Casimir bounds for a Heisenberg magnet on an infinite decorated chain of three sites per cell

Site i has spin sᵢ and spin vector Sᵢ (ħ = 1). H is the sum of h over all shifts of the site numbers by multiples of 3. Enclose the ground-state energy per cell, e₀, for
  (a) h = S₁·S₃ + 2S₂·S₃ + 2S₂·S₆ + 2S₃·S₅, with spin 1/2 on site 1; 3/2 on sites 2 and 3
  (b) h = S₁·S₃ + S₂·S₃ + S₂·S₆ + S₃·S₅, with all spins 1/2
  (c) h = S₁·S₃ + 2S₂·S₃ + S₂·S₆ + 2S₃·S₅, with all spins 1
  (d) h = 4S₁·S₃ + 5S₂·S₃ + 5S₂·S₆ + 5S₃·S₅, with all spins 3/2

Bounds are rounded outwards (lower ones down, upper ones up). Percentages come from the rounded numbers as printed.

(a) Giving each term its own lowest eigenvalue, e₀ ≥ −95/4. Larger blocks can do better, and the addition of angular momenta solves some of them. Translates of a term count as the same term.

If the spins of two groups of sites add up to p ≥ q, the scalar product of their spin vectors is at least −q(p + 1). Allowing stars (a site with some of its neighbours), write h as the sum of the left sides in
  S₅·(S₃ + S₆ + S₉) ≥ −(3/2)·(11/2) = −33/4
  S₆·(S₂ + S₄ + S₅ + S₈) ≥ −(3/2)·6 = −9
The shared terms add up: 1 + 1 = 2 for S₃·S₅, S₂·S₃, S₂·S₆. So e₀ ≥ −69/4 = −17.25. Allowing bipartite blocks (two groups with every bond between them) gains nothing.

For an upper bound, take the state, repeated every three sites, with
  S₁ᶻ = 1/2, S₂ᶻ = 3/2, S₃ᶻ = −3/2
A bond between separate factors of the state gives ⟨Sᵢᶻ⟩⟨Sⱼᶻ⟩. This gives ⟨h⟩ = (1/2)·(−3/2) + 2·(3/2)·(−3/2) + 2·(3/2)·(−3/2) + 2·(−3/2)·(3/2) = −57/4 = −14.25.

Hence −17.25 ≤ e₀ ≤ −14.25, a gap of 21% of the trial energy's depth below the spectrum's mean (at 0).

(b) Term by term, e₀ ≥ −3.

Allowing stars, write h as the sum of the left sides in
  S₆·(S₂ + S₄ + S₅ + S₈) ≥ −(1/2)·3 = −3/2
So e₀ ≥ −3/2 = −1.5. Allowing bipartite blocks gains nothing.

For an upper bound, take the state, repeated every six sites, with
  S₆ + S₉ (spin 1) and S₄ + S₅ + S₈ (spin 3/2) coupled to spin 1/2 up, with scalar product −5/2 and ⟨S₄ᶻ⟩ = ⟨S₅ᶻ⟩ = ⟨S₈ᶻ⟩ = 5/18, ⟨S₆ᶻ⟩ = ⟨S₉ᶻ⟩ = −1/6
  S₁ᶻ = 1/2
In a group of sites at its largest spin p, Sᵢ acts as sᵢ/p times the group's spin, and an inner bond gives sᵢsⱼ. The moments follow from a rule: if spins p and q are coupled to total spin S with Sᶻ = S, the first has the mean z component [S(S+1) + p(p+1) − q(q+1)]/(2S + 2). Two cells give e₀ ≤ [(1/2)·(−1/6) − 5/12 + (5/18)·(−1/6) + (−1/6)·(5/18) − 5/12 − 5/12 − 5/12 − 5/12]/2 = −61/54 ≤ −1.1296.

Hence −1.5 ≤ e₀ ≤ −1.1296, a gap of 33% of the trial energy's depth below the spectrum's mean (at 0). A ring of 12 sites gives −1.440 (uncertified).

(c) Term by term, e₀ ≥ −12.

Allowing stars, write h as the sum of the left sides in
  S₅·(S₃ + S₆) ≥ −1·3 = −3
  S₆·(S₂ + S₄ + S₅ + S₈) ≥ −1·5 = −5
Here 1 + 1 = 2 for S₃·S₅, S₂·S₃. So e₀ ≥ −8. Allowing bipartite blocks gains nothing.

For an upper bound, take the state, repeated every six sites, with
  S₁ + S₂ + S₄ + S₅ (spin 4) and S₃ + S₆ (spin 2) coupled to spin 2 up, with scalar product −10 and ⟨S₁ᶻ⟩ = ⟨S₂ᶻ⟩ = ⟨S₄ᶻ⟩ = ⟨S₅ᶻ⟩ = 5/6, ⟨S₃ᶻ⟩ = ⟨S₆ᶻ⟩ = −2/3
Two cells give e₀ ≤ [−5/4 + 2·(−5/4) − 5/4 + 2·(−5/4) − 5/4 + 2·(−5/4) + (5/6)·(−2/3) + 2·(−2/3)·(5/6)]/2 = −155/24 ≤ −6.4583.

Hence −8 ≤ e₀ ≤ −6.4583, a gap of 24% of the trial energy's depth below the spectrum's mean (at 0). A ring of 9 sites gives −7.466.

(d) Term by term, e₀ ≥ −285/4.

Allowing stars, write h as the sum of the left sides in
  S₅·(S₃ + S₆ + S₉) ≥ −(3/2)·(11/2) = −33/4
  4S₆·(S₂ + S₄ + S₅ + S₈) ≥ −4·(3/2)·7 = −42
Here 1 + 4 = 5 for S₃·S₅, S₂·S₃, S₂·S₆. So e₀ ≥ −201/4 = −50.25. Allowing bipartite blocks gains nothing.

For an upper bound, take the state, repeated every six sites, with
  S₁ + S₂ + S₅ (spin 9/2) and S₃ coupled to spin 3 down, with scalar product −33/4 and ⟨S₁ᶻ⟩ = ⟨S₂ᶻ⟩ = ⟨S₅ᶻ⟩ = −11/8, ⟨S₃ᶻ⟩ = 9/8
  S₄ᶻ = −3/2, S₆ᶻ = 3/2
Two cells give e₀ ≤ [4·(−11/4) + 5·(−11/4) + 5·(−11/8)·(3/2) + 5·(−11/4) + 4·(−3/2)·(3/2) + 5·(−11/8)·(3/2) + 5·(−11/8)·(9/8) + 5·(3/2)·(−11/8)]/2 = −5515/128 ≤ −43.0859.

Hence −50.25 ≤ e₀ ≤ −43.0859, a gap of 17% of the trial energy's depth below the spectrum's mean (at 0).